The order of the low levels of HeH₅⁵⁺ (centred pentagon, R = 2 bohr)

Two electrons move in the continuum around fixed nuclei: He, H(2), H(3), H(4) and H(5) go round a regular pentagon, at a distance R from H(1) at its centre, where R = 2. In atomic units Ĥ = h₁ + h₂ + 1/r₁₂, with h = −∇²/2 − 1/r_H(1) − 2/r_He − 1/r_H(2) − 1/r_H(3) − 1/r_H(4) − 1/r_H(5). Energies omit the nuclear repulsion, 4·1/2 + 2/2 + 3·1/2.3511 + 2·2/2.3511 + 3·1/3.8042 + 2·2/3.8042 ≈ 7.817. The point group is C2v, with H(1) at (0, 0, −0.29), He at (0, 0, 1.71), H(2) at (0, 1.90, 0.33) and H(3) at (0, 1.18, −1.90) and the others placed by symmetry. Levels are numbered 1¹A₁, 2¹A₁, … in each sector. How much of their order can be proved?

Bounds are rounded outwards (lower ones down, upper ones up). Gaps come from the printed numbers.

The states of h below −1.23 are counted by the eigenvalues above 1 of its Birman–Schwinger kernel. Expanding that in 1710 Sturmians, with a bound on the rest, shows that eigenvalue number 24 is at most 0.98, so there are only 23: 10×a₁ + 6×b₂ + 5×b₁ + 2×a₂. Gaussian orbitals |i⟩ approximate those, and b₁ + 4×a₁ + a₂ + 2×b₂ more allow for correlation. Bounds on their residuals prove h ≥ Σ eᵢ|i⟩⟨i| − 1.23(1 − P), where P projects on all 31. These are the main ones used below, with their radius about the centre of charge, their mean inverse distance from each kind of centre (which shows where they sit) and their e:

orbital | √⟨r²⟩ | ⟨1/r_H(1)⟩ | ⟨1/r_He⟩ | ⟨1/r_H(2)⟩ | ⟨1/r_H(3)⟩ | e
1a₁ | 1.72 | 0.62 | 1.79 | 0.46 | 0.29 | −3.956
2a₁ | 1.53 | 1.09 | 0.71 | 0.49 | 0.52 | −3.299
1b₂ | 1.98 | 0.58 | 0.46 | 0.70 | 0.42 | −2.826
3a₁ | 2.19 | 0.59 | 0.48 | 0.46 | 0.69 | −2.551
4a₁ | 2.3 | 0.74 | 0.42 | 0.67 | 0.40 | −2.355
1b₁ | 2.0 | 0.59 | 0.52 | 0.43 | 0.36 | −2.338
2b₂ | 2.4 | 0.49 | 0.39 | 0.43 | 0.70 | −2.277
2b₁ | 2.5 | 0.47 | 0.48 | 0.35 | 0.39 | −1.878

Without repulsion a configuration has its bare energy, the sum of its e. A state with an electron outside P is only known to lie above −3.956 − 1.23 = −5.186, a ceiling on every bound from these orbitals. Bazley's projection restores part of the repulsion: by Cauchy–Schwarz, 1/r₁₂ is at least the operator that is (Q r₁₂ Q)⁻¹ on a set Q of configurations and 0 elsewhere, so that replacement lowers every level. Here Q holds all 961 products, and the true Ĥ in the same space gives upper bounds (53 s). Each gap is relative to the level's distance below the one-electron ion at −3.955.

level | leading configuration (uncertified) | its bare energy | lower | upper | gap
1¹A₁ | (1a₁)² 72% | −3.956 − 3.956 = −7.912 | −7.085 | −7.044 | 1.3%
1³A₁ | 1a₁ 2a₁ 97% | −3.956 − 3.299 = −7.255 | −6.817 | −6.808 | 0.32%
2¹A₁ | 1a₁ 2a₁ 60% | −3.956 − 3.299 = −7.255 | −6.589 | −6.524 | 2.5%
1³B₂ | 1a₁ 1b₂ 97% | −3.956 − 2.826 = −6.782 | −6.360 | −6.351 | 0.38%
1¹B₂ | 1a₁ 1b₂ 93% | −3.956 − 2.826 = −6.782 | −6.327 | −6.313 | 0.59%
2³A₁ | 1a₁ 3a₁ 96% | −3.956 − 2.551 = −6.507 | −6.130 | −6.119 | 0.51%
3¹A₁ | 1a₁ 3a₁ 49% | −3.956 − 2.551 = −6.507 | −6.060 | −6.020 | 1.9%
4¹A₁ | (2a₁)² 50% | −3.299 − 3.299 = −6.598 | −5.985 | −5.944 | 2.1%
3³A₁ | 1a₁ 4a₁ 98% | −3.956 − 2.355 = −6.311 | −5.908 | −5.889 | 0.98%
2³B₂ | 1a₁ 2b₂ 93% | −3.956 − 2.277 = −6.233 | −5.882 | −5.871 | 0.57%
5¹A₁ | 1a₁ 4a₁ 82% | −3.956 − 2.355 = −6.311 | −5.882 | −5.852 | 1.6%
2¹B₂ | 1a₁ 2b₂ 89% | −3.956 − 2.277 = −6.233 | −5.860 | −5.842 | 0.95%
1³B₁ | 1a₁ 1b₁ 94% | −3.956 − 2.338 = −6.294 | −5.851 | −5.838 | 0.69%
1¹B₁ | 1a₁ 1b₁ 88% | −3.956 − 2.338 = −6.294 | −5.818 | −5.798 | 1.1%
3³B₂ | 2a₁ 1b₂ 97% | −3.299 − 2.826 = −6.125 | −5.703 | −5.692 | 0.63%
3¹B₂ | 2a₁ 1b₂ 91% | −3.299 − 2.826 = −6.125 | −5.598 | −5.571 | 1.7%
4³A₁ | 2a₁ 3a₁ 97% | −3.299 − 2.551 = −5.850 | −5.441 | −5.426 | 1.0%
2³B₁ | 1a₁ 2b₁ 88% | −3.956 − 1.878 = −5.834 | −5.438 | −5.419 | 1.3%

The same calculation puts every other level at −5.408 or above, so exactly 9·1 + 9·3 = 36 states lie lower, counting each level's spin and spatial degeneracy. The proved order is 1¹A₁ < 1³A₁ < 2¹A₁ < 1³B₂ < 1¹B₂ < 2³A₁ < 3¹A₁ < 4¹A₁ < 3³A₁ < {2³B₂, 5¹A₁, 2¹B₂, 1³B₁} < 1¹B₁ < 3³B₂ < 3¹B₂ < {4³A₁, 2³B₁}, with chains of overlapping enclosures in braces. Within braces, 2³B₂ lies below 2¹B₂ and 1³B₁; 5¹A₁ lies below 1³B₁. Repulsion puts 2³A₁ below 4¹A₁, although 1a₁ 3a₁ starts 0.091 above (2a₁)².

Separate Temple–Lehmann bounds with correlated Gaussians, listed only where they beat Bazley's and at least halve the gap, narrow 1¹A₁ to [−7.048924, −7.048546], 1³A₁ to [−6.808750, −6.808562] and 1³B₂ to [−6.352532, −6.352040].

Where one configuration makes up at least half of both a triplet and a singlet of the same symmetry, the best of these enclosures test Hund's rule. The means are those of the pure configuration in each spin:

configuration | levels | ⟨r₁₂⟩ | ⟨1/r₁₂⟩ | singlet − triplet | lower level
1a₁ 2a₁ | 1³A₁, 2¹A₁ | 2.44, 2.02 | 0.465, 0.732 | [0.219562, 0.284750] | triplet
1a₁ 1b₂ | 1³B₂, 1¹B₂ | 2.52, 2.34 | 0.451, 0.522 | [0.025040, 0.039532] | triplet
1a₁ 4a₁ | 3³A₁, 5¹A₁ | 2.66, 2.62 | 0.428, 0.473 | [0.007, 0.056] | triplet
1a₁ 2b₂ | 2³B₂, 2¹B₂ | 3.15, 3.10 | 0.376, 0.416 | [0.011, 0.040] | triplet
1a₁ 1b₁ | 1³B₁, 1¹B₁ | 2.38, 2.21 | 0.490, 0.575 | [0.020, 0.053] | triplet
2a₁ 1b₂ | 3³B₂, 3¹B₂ | 2.56, 2.12 | 0.446, 0.607 | [0.094, 0.132] | triplet